TM gap above band 2 of a rectangular photonic crystal of square rods, with plane group p2mg

Light in the plane of an infinite crystal obeys −∇²E = (2πν)² εE, for the field perpendicular to the plane, where ν is 1 over the vacuum wavelength. The cell is spanned by perpendicular vectors of lengths 1 and 0.8. With centres in fractional coordinates, ε = 6 in squares of side 0.26 (parallel to the axes) centred at (1/4, 0.2) and (3/4, 0.8); and ε = 1 elsewhere. Bound max ν₂(k) and min ν₃(k) over the Brillouin zone.

Bounds, including that on |k|, are rounded outwards (lower ones down, upper ones up). So are the percentages that bound gap/midgap, which come from the printed bounds on ν.

Wave vectors are listed in the reciprocal basis, so exp(2πi G·r) is periodic for integers G = (h, j), and |G|² = h² + 1.5625j². The squares fill f = 2×0.26²/0.8 ≈ 0.1690 of the cell. So ε has mean 1.845 and Fourier coefficients 5 × f F S, where F is the product of sin x/x at x = π × side × each Cartesian component of G, and S is the mean of exp(−2πi G·r) over the centres. These are the first few, with each entry calculated from unrounded values:

G | G² | F | S | coefficient
(1, 0) | 1 | 0.892 | 0 | 0
(0, 1) | 1.5625 | 0.835 | 0.309 | 0.218
(1, 1) | 2.5625 | 0.745 | −0.951 | −0.599
(2, 0) | 4 | 0.611 | −1 | −0.516
(2, 1) | 5.5625 | 0.510 | −0.309 | −0.133
(0, 2) | 6.25 | 0.436 | −0.809 | −0.298
(1, 2) | 7.25 | 0.389 | −0.588 | −0.193

Write [g] for a function's matrix in the kept plane waves. Ritz's method, with [ε], gives upper bounds. By Cauchy–Schwarz, multiplication by a positive g is at least the operator that is [1/g]⁻¹ on those waves and 0 on the rest. Apply that to g = c − ε, with a constant c > 6. The omitted waves then decouple and see ε = c. So replacing [ε] by c − [1/g]⁻¹ gives lower bounds, so long as each omitted wave has |k + G|² ≥ cν².

Symmetry and time reversal leave 1/4 of the zone, a quadrilateral with corners Γ = (0, 0), X = (1/2, 0), Y = (0, 1/2) and S = (1/2, 1/2). There |k| ≤ 0.801, so c = (least omitted |G| − 0.801)²/0.94², rounded down, serves up to ν = 0.94. Where a coarse search puts the edges:

waves | next G² | c | ν₂ at Γ | ν₃ at (3/8, 1/2) | time
15 | 6.25 | 3.26 | ≤ 0.567, no lower bound | ≤ 0.718, no lower bound | 2 ms
47 | 18.0625 | 13.4 | [0.547, 0.560] | [0.688, 0.706] | 6 ms
133 | 55.0625 | 49.5 | [0.5571, 0.5586] | [0.7012, 0.7032] | 20 ms
353 | 140.5625 | 138 | [0.55814, 0.55846] | [0.70250, 0.70288] | 0.2 s

With 353 waves, the symmetry points and corners have:

k | vacuum ν² | ν₂ | ν₃
Γ | 0, 1 (×2) | [0.558, 0.559] | [0.820, 0.821]
X | 1/4 (×2), 29/16 (×4) | [0.354, 0.355] | [0.884, 0.885]
Y | 0.39 (×2), 1.39 (×4) | [0.451, 0.452] | [0.778, 0.779]
S | 0.64 (×4) | [0.478, 0.480] | [0.706, 0.708]

The quadratic form is convex in k. So on a triangle, the top Ritz value in the centre's two lowest states is greatest at a corner, and bounds ν₂ from above. Five triangles give ν₂ ≤ 0.6077:

corners | its ν there
Γ, Y, (1/4, 1/4) | 0.6077, 0.5393, 0.5350
Γ, (1/4, 0), (1/4, 1/4) | 0.5892, 0.5066, 0.5223
(1/4, 0), X, (1/4, 1/4) | 0.5003, 0.3720, 0.5331
(1/4, 1/4), Y, S | 0.5578, 0.4919, 0.5367
(1/4, 1/4), X, S | 0.5290, 0.3825, 0.5462

For ν₃, take the lower-bound form, replace it by its tangent in k at the centre, and add a large penalty, of rank two, on its own two lowest states there. The least eigenvalue is then at most ν₃², and concave in k, so it's least at a corner. Five triangles give ν₃ ≥ 0.6305:

corners | its ν there
Γ, Y, (1/4, 1/4) | 0.7781, 0.6824, 0.7515
Γ, X, (1/4, 1/4) | 0.7601, 0.8401, 0.7516
(1/4, 1/4), Y, S | 0.7287, 0.7350, 0.6305
(1/4, 1/4), X, (1/2, 1/4) | 0.7450, 0.8661, 0.7843
(1/4, 1/4), (1/2, 1/4), S | 0.7557, 0.7757, 0.6472

Now bisect the worst cell repeatedly, each half keeping its parent's bound if that is better.

triangles | max ν₂ ≤ | min ν₃ ≥ | gap/midgap ≥ | time
2 + 2 | 0.6501 | 0.5448 | not proved | 0.1 s
5 + 5 | 0.6077 | 0.6305 | 3.6% | 0.4 s
20 + 20 | 0.5597 | 0.6981 | 22.0% | 1.8 s
80 + 80 | 0.5585 | 0.7003 | 22.5% | 7.7 s

So 0.5585 < ν < 0.7003 has no TM mode. Conversely ν₂ ≥ 0.55814 at Γ and ν₃ ≤ 0.7008 at (27/64, 1/2), which encloses both edges and limits the ratio to 22.7%. Before rounding, the cutoff's uncertainty in those two levels makes up nearly all of the enclosures' combined width. Those two Ritz states hold 89% and 33% of their electric energy where ε = 6.

TE modes fill this gap: band 2 runs from below 0.441 at X to above 0.817 at Γ.

With 147 waves and other sizes:

side | max ν₂ | min ν₃
0.23 | [0.588, 0.592] | [0.730, 0.733]
0.25 | [0.566, 0.569] | [0.709, 0.713]
0.27 | [0.547, 0.550] | [0.686, 0.690]
0.29 | [0.530, 0.533] | [0.662, 0.665]

Raising ε anywhere lowers every frequency, so 0.592 < ν < 0.662 stays free of TM modes even if each side errs independently by up to 0.03.